Bounding H² instead of H: an Ising–XXZ model on a star with four arms

Each site has a spin ½ with Pauli matrices X, Y, Z, and a string is a product of these. Enclose the lowest eigenvalue E₀ of
  (a) H = −Z₁Z₂ − Z₁Z₃ − Z₁Z₄ − Z₁Z₅ + X₁X₅ + Y₁Y₅
  (b) H = Z₁Z₂ + Z₁Z₃ + Z₁Z₄ + Z₁Z₅ + 2X₁X₅ + 2Y₁Y₅
  (c) H = −Z₁Z₂ − Z₁Z₃ − Z₁Z₄ − Z₁Z₅ + 2X₁X₂ + 2Y₁Y₂

Bounds are rounded outwards (lower ones down, upper ones up). Percentages come from the rounded numbers as printed.

(a) A sum Σ aP of mutually anticommuting strings squares to Σ a², so it is at least −√(Σ a²). Splitting the terms into such groups,
  −Z₁Z₃ + X₁X₅ ≥ −√(1 + 1) = −√2
  −Z₁Z₄ + Y₁Y₅ ≥ −√(1 + 1) = −√2
  −Z₁Z₂ − Z₁Z₅ ≥ −2 (term by term)
and E₀ ≥ −2 − 2√2 ≥ −4.8285.

In H², only commuting pairs leave cross terms:
  2(−Z₁Z₂)(−Z₁Z₃) = 2Z₂Z₃
  2(−Z₁Z₂)(−Z₁Z₄) = 2Z₂Z₄
  2(−Z₁Z₂)(−Z₁Z₅) = 2Z₂Z₅
  2(−Z₁Z₃)(−Z₁Z₄) = 2Z₃Z₄
  2(−Z₁Z₃)(−Z₁Z₅) = 2Z₃Z₅
  2(−Z₁Z₄)(−Z₁Z₅) = 2Z₄Z₅
  2(−Z₁Z₅)(X₁X₅) = 2Y₁Y₅
  2(−Z₁Z₅)(Y₁Y₅) = 2X₁X₅
  2(X₁X₅)(Y₁Y₅) = −2Z₁Z₅
So H² = 6 + 2Z₂Z₃ + 2Z₂Z₄ + 2Z₂Z₅ + 2Z₃Z₄ + 2Z₃Z₅ + 2Z₄Z₅ + 2Y₁Y₅ + 2X₁X₅ − 2Z₁Z₅. Shifting H cancels Y₁Y₅, X₁X₅ and Z₁Z₅: (H − 1)² = 7 + 2Z₂Z₃ + 2Z₂Z₄ + 2Z₂Z₅ + 2Z₁Z₂ + 2Z₃Z₄ + 2Z₃Z₅ + 2Z₁Z₃ + 2Z₄Z₅ + 2Z₁Z₄.

Grouping again,
  2Z₁Z₂ + 2Z₁Z₃ + 2Z₂Z₃ + 2Z₁Z₄ + 2Z₂Z₄ + 2Z₃Z₄ + 2Z₂Z₅ + 2Z₃Z₅ + 2Z₄Z₅ ≤ 18 (term by term)
Thus (H − 1)² ≤ 25 and E₀ ≥ −4.

For an upper bound, take the uniform mixture with Z₁Z₂ = Z₁Z₃ = Z₁Z₄ = Z₁Z₅ = 1. Only products of the fixed strings have nonzero means, so ⟨X₁X₅⟩ = ⟨Y₁Y₅⟩ = 0. This gives ⟨H⟩ = −1 − 1 − 1 − 1 = −4. The bounds meet, so E₀ = −4.

(b) Grouping the terms,
  Z₁Z₃ + 2X₁X₅ ≥ −√(1 + 4) = −√5
  Z₁Z₄ + 2Y₁Y₅ ≥ −√(1 + 4) = −√5
  Z₁Z₂ + Z₁Z₅ ≥ −2 (term by term)
and E₀ ≥ −2 − 2√5 ≥ −6.4722.

The cross terms are
  2(Z₁Z₂)(Z₁Z₃) = 2Z₂Z₃
  2(Z₁Z₂)(Z₁Z₄) = 2Z₂Z₄
  2(Z₁Z₂)(Z₁Z₅) = 2Z₂Z₅
  2(Z₁Z₃)(Z₁Z₄) = 2Z₃Z₄
  2(Z₁Z₃)(Z₁Z₅) = 2Z₃Z₅
  2(Z₁Z₄)(Z₁Z₅) = 2Z₄Z₅
  2(Z₁Z₅)(2X₁X₅) = −4Y₁Y₅
  2(Z₁Z₅)(2Y₁Y₅) = −4X₁X₅
  2(2X₁X₅)(2Y₁Y₅) = −8Z₁Z₅
So H² = 12 + 2Z₂Z₃ + 2Z₂Z₄ + 2Z₂Z₅ + 2Z₃Z₄ + 2Z₃Z₅ + 2Z₄Z₅ − 4Y₁Y₅ − 4X₁X₅ − 8Z₁Z₅.

Grouping again,
  −4X₁X₅ + 2Z₂Z₅ ≤ √(16 + 4) = 2√5
  2Z₄Z₅ − 4Y₁Y₅ ≤ √(4 + 16) = 2√5
  2Z₂Z₃ + 2Z₂Z₄ + 2Z₃Z₄ − 8Z₁Z₅ + 2Z₃Z₅ ≤ 16 (term by term)
Thus H² ≤ 28 + 4√5 and E₀ ≥ −6.0782.

For an upper bound, take these blocks side by side (unnormalized, with Z = 1 on ↑):
  |↑↑↓⟩ − 2|↓↑↑⟩ on sites 1, 3 and 5, with ⟨Z₁⟩ = ⟨Z₁Z₃⟩ = −3/5, ⟨X₁X₅⟩ = ⟨Y₁Y₅⟩ = −4/5, ⟨Z₁Z₅⟩ = −1
  |↑⟩ on site 2, with ⟨Z₂⟩ = 1
  |↑⟩ on site 4, with ⟨Z₄⟩ = 1
A term's mean is the product of its parts' means in the blocks. This gives ⟨H⟩ = −3/5 − 3/5 − 3/5 − 1 + 2·(−4/5) + 2·(−4/5) = −6.

Hence −6.0782 ≤ E₀ ≤ −6, a gap of 1.3% of the trial energy's depth below the spectrum's mean (at 0). Numerically (uncertified) E₀ ≈ −6.0000, so the lower bound has all of the slack.

(c) Grouping the terms,
  2X₁X₂ − Z₁Z₃ ≥ −√(4 + 1) = −√5
  2Y₁Y₂ − Z₁Z₄ ≥ −√(4 + 1) = −√5
  −Z₁Z₂ − Z₁Z₅ ≥ −2 (term by term)
and E₀ ≥ −2 − 2√5 ≥ −6.4722.

The cross terms are
  2(−Z₁Z₂)(−Z₁Z₃) = 2Z₂Z₃
  2(−Z₁Z₂)(−Z₁Z₄) = 2Z₂Z₄
  2(−Z₁Z₂)(−Z₁Z₅) = 2Z₂Z₅
  2(−Z₁Z₂)(2X₁X₂) = 4Y₁Y₂
  2(−Z₁Z₂)(2Y₁Y₂) = 4X₁X₂
  2(−Z₁Z₃)(−Z₁Z₄) = 2Z₃Z₄
  2(−Z₁Z₃)(−Z₁Z₅) = 2Z₃Z₅
  2(−Z₁Z₄)(−Z₁Z₅) = 2Z₄Z₅
  2(2X₁X₂)(2Y₁Y₂) = −8Z₁Z₂
So H² = 12 + 2Z₂Z₃ + 2Z₂Z₄ + 2Z₂Z₅ + 4Y₁Y₂ + 4X₁X₂ + 2Z₃Z₄ + 2Z₃Z₅ + 2Z₄Z₅ − 8Z₁Z₂. Shifting H cancels Z₁Z₂: (H − 4)² = 28 + 2Z₂Z₃ + 2Z₂Z₄ + 2Z₂Z₅ − 12Y₁Y₂ − 12X₁X₂ + 2Z₃Z₄ + 2Z₃Z₅ + 8Z₁Z₃ + 2Z₄Z₅ + 8Z₁Z₄ + 8Z₁Z₅.

Grouping again,
  −12X₁X₂ + 8Z₁Z₃ ≤ √(144 + 64) = 4√13
  −12Y₁Y₂ + 8Z₁Z₄ ≤ √(144 + 64) = 4√13
  2Z₂Z₃ + 2Z₂Z₄ + 2Z₃Z₄ + 8Z₁Z₅ + 2Z₂Z₅ + 2Z₃Z₅ + 2Z₄Z₅ ≤ 20 (term by term)
Thus (H − 4)² ≤ 48 + 8√13 and E₀ ≥ −4.7661.

For an upper bound, take these blocks side by side:
  |↑↓↓⟩ − 2|↓↑↓⟩ on sites 1, 2 and 4, with ⟨Z₁⟩ = −3/5, ⟨X₁X₂⟩ = ⟨Y₁Y₂⟩ = −4/5, ⟨Z₁Z₂⟩ = −1, ⟨Z₁Z₄⟩ = 3/5
  |↓⟩ on site 3, with ⟨Z₃⟩ = −1
  |↓⟩ on site 5, with ⟨Z₅⟩ = −1
This gives ⟨H⟩ = 1 − (−3/5)·(−1) − 3/5 − (−3/5)·(−1) + 2·(−4/5) + 2·(−4/5) = −4.

Hence −4.7661 ≤ E₀ ≤ −4, a gap of 19% of the trial energy's depth below the spectrum's mean (at 0). Numerically E₀ ≈ −4.0000, so the lower bound has all of the slack.